⁶⁹Ge in the p3/2–f5/2–p1/2 shell model with a quadrupole force, spin 1/2

⁶⁹Ge is modelled as four protons and nine neutrons outside an inert ⁵⁶Ni core, in the finite basis of the orbits 1p3/2, 0f5/2 and 1p1/2 at ε = 0, 0.8 and 1.1 MeV. They interact only through the force −0.1 MeV·(r₁r₂/b²)² P₂(cos θ₁₂) between distinct nucleons, for oscillator orbitals of length b. Bound E, the lowest of the 1,089 levels with spin I = 1/2.

Bounds are rounded outwards (lower ones down, upper ones up). Gaps come from the printed numbers, and each set of other percentages is rounded to sum to 100%, counting any unlisted rest.

Diagonal elements of the interaction V, in MeV:
p3/2–p3/2, J = 0…3: −0.41, −0.08, 0.24, −0.08
p3/2–f5/2, J = 1…4: −0.35, 0.10, 0.20, −0.15 (T = 0) and −0.30, −0.01, 0.31, −0.08 (T = 1)
p3/2–p1/2, J = 1, 2: −0.41, −0.08 (T = 0) and 0.41, 0.08 (T = 1)
f5/2–f5/2, J = 0…5: −0.46, −0.30, −0.05, 0.19, 0.23, −0.17
f5/2–p1/2, J = 2, 3: 0.06, −0.28 (T = 0) and −0.06, 0.28 (T = 1)
p1/2–p1/2, J = 0, 1: 0, 0
Between J = 0 pairs in p3/2, f5/2, p1/2, V ≈ [−0.41, −0.10, −0.57; −0.10, −0.46, −0.48; −0.57, −0.48, 0].

Average over all determinants of protons (p3/2)⁴, neutrons (p3/2)⁴ (f5/2)⁵. Pair counts times means of the unrounded V, isospin 0 then 1, are 10·(−0.081) + 18·0.135 for p3/2–p3/2, 10·(−0.020) + 30·0.020 for p3/2–f5/2 and 10·0.093 for f5/2–f5/2. With Σε = 4, this centroid, taken without regard to spin, is 6.95.

H is the sum over 78 pairs of V + (ε₁ + ε₂)/12, whose lowest eigenvalues, with their (J, T), are at least −0.963 (0, 1), −0.938 (1, 0), −0.768 (1, 0) and −0.663 (2, 0). So E ≥ 78·(−0.963) ≥ −75.12. By Sasaki's bound one pair state holds at most (13 − 1)/2 = 6 pairs, so filling the multiplets gives E ≥ 18·(−0.963) + 18·(−0.938) + 18·(−0.768) + 24·(−0.663) ≥ −63.96.

Minimizing ⟨H⟩ over two-body density matrices that obey necessary conditions gives a lower bound. Coupled to good angular momentum, the matrix has 63 entries, with ⟨I²⟩ = 3/4 and ⟨T²⟩ ≥ 35/4. D, Q and G require ⟨O†O⟩ ≥ 0 for O = aa, a†a† and a†a, and T1 and T2 require ⟨O†O + OO†⟩ ≥ 0 for a†a†a† and a†a†a, in blocks labelled by the rank and isospin of O. Where a row's optimum clearly violates a block not yet imposed, one is named. The last row gives up isospin averaging, to fix exactly Z = 4 valence protons.
conditions | blocks, largest size | E ≥ | gap | violated eigenvalue | time
D | 10, 5 | −50.81 | 1550% | G(1, 0): −11 | 20 ms
DQ | 20, 5 | −30.94 | 983% | G(1, 0): −4.7 | 30 ms
DG | 22, 8 | −5.84 | 265% | Q(1, 0): −0.12 | 50 ms
DQG | 32, 8 | −3.91 | 210% | T1(1/2, 1/2): −0.31 | 50 ms
+T1 | 45, 22 | 0.43 | 86% | T2(1/2, 1/2): −0.090 | 0.1 s
+T2 | 60, 66 | 1.16 | 65% | – | 0.7 s
+sharp Z | 64, 130 | 2.35 | 31% | – | 14 s
From above, diagonalization (13,029 states, 3 s) gives 3.45. So 2.35 ≤ E ≤ 3.45 MeV, with the lower bound from the +sharp Z row, whose own certificate isn't printed. Gaps to that upper bound are shares of 3.50 MeV, the trial state's gain below the centroid.

In the trial state, the DQG certificate's squares make up its gap of 7.36 MeV (G 58%, Q 38%, D 4%). Of its 12 G blocks, these matter most. Listed, from unrounded values, are the lowest eigenvalue at the DQ optimum, the MeV lost if the block is dropped, its squares' value in the trial state, and the main transitions in its leading square (where that is well determined).
block | eigenvalue | loss | value | transitions
(1, 0) | −4.75 | 3.1 | 0.62 | 56% f5/2→p3/2, 27% p3/2→p3/2, 14% f5/2→f5/2
(2, 0) | −3.85 | 1.2 | 1.08 | 39% f5/2→p3/2, 20% f5/2→f5/2, 14% p1/2→p3/2
(1, 1) | −1.63 | 1.2 | 1.58 | 29% f5/2→p3/2, 26% p1/2→p1/2, 23% f5/2→f5/2
(3, 0) | −3.12 | 1.0 | 0.48 | 41% p1/2→f5/2, 34% f5/2→f5/2, 12% f5/2→p1/2
(0, 0) | 3.41 | 0.61 | 0.16 | –
(2, 1) | −0.94 | 0.041 | 0.19 | 44% p1/2→p3/2, 22% f5/2→p1/2, 21% f5/2→p3/2
(5, 0) | −1.02 | 0.029 | 0.10 | 100% f5/2→f5/2
(4, 0) | −1.84 | 0.0065 | 0.04 | 65% f5/2→p3/2, 25% p3/2→f5/2, 10% f5/2→f5/2

The orbits' occupations (uncertified), and the number of pairs in the fullest J = 0 isotriplet:
optimum | p3/2 | f5/2 | p1/2 | pairs
DQ | 4.46 | 6.77 | 1.77 | 33.77
DQG | 4.70 | 6.58 | 1.71 | 2.62
+T1 | 5.46 | 6.77 | 0.77 | 2.49
+T2 | 5.63 | 6.70 | 0.67 | 2.21
diagonalization | 5.26 | 6.51 | 1.23 | 1.72

The lowest level of each of these spins, with the same H, has these two lower bounds and upper bound:
I | DQG | +T2, proton number fixed exactly | E ≤
1/2 | −3.91 | 2.35 | 3.45
3/2 | −3.83 | 2.45 | 3.46
5/2 | −3.67 | 2.65 | 3.40
7/2 | −3.45 | 2.98 | 3.87
9/2 | −3.13 | 3.45 | 4.17
11/2 | −2.73 | 4.04 | 4.81
13/2 | −2.25 | 4.79 | 5.53
These figures can't order I = 1/2, 3/2 or 7/2 against I = 5/2. Above the I = 5/2 level, I = 9/2 lies at 0.05 to 1.52, I = 11/2 lies at 0.64 to 2.16 and I = 13/2 lies at 1.39 to 2.88 MeV.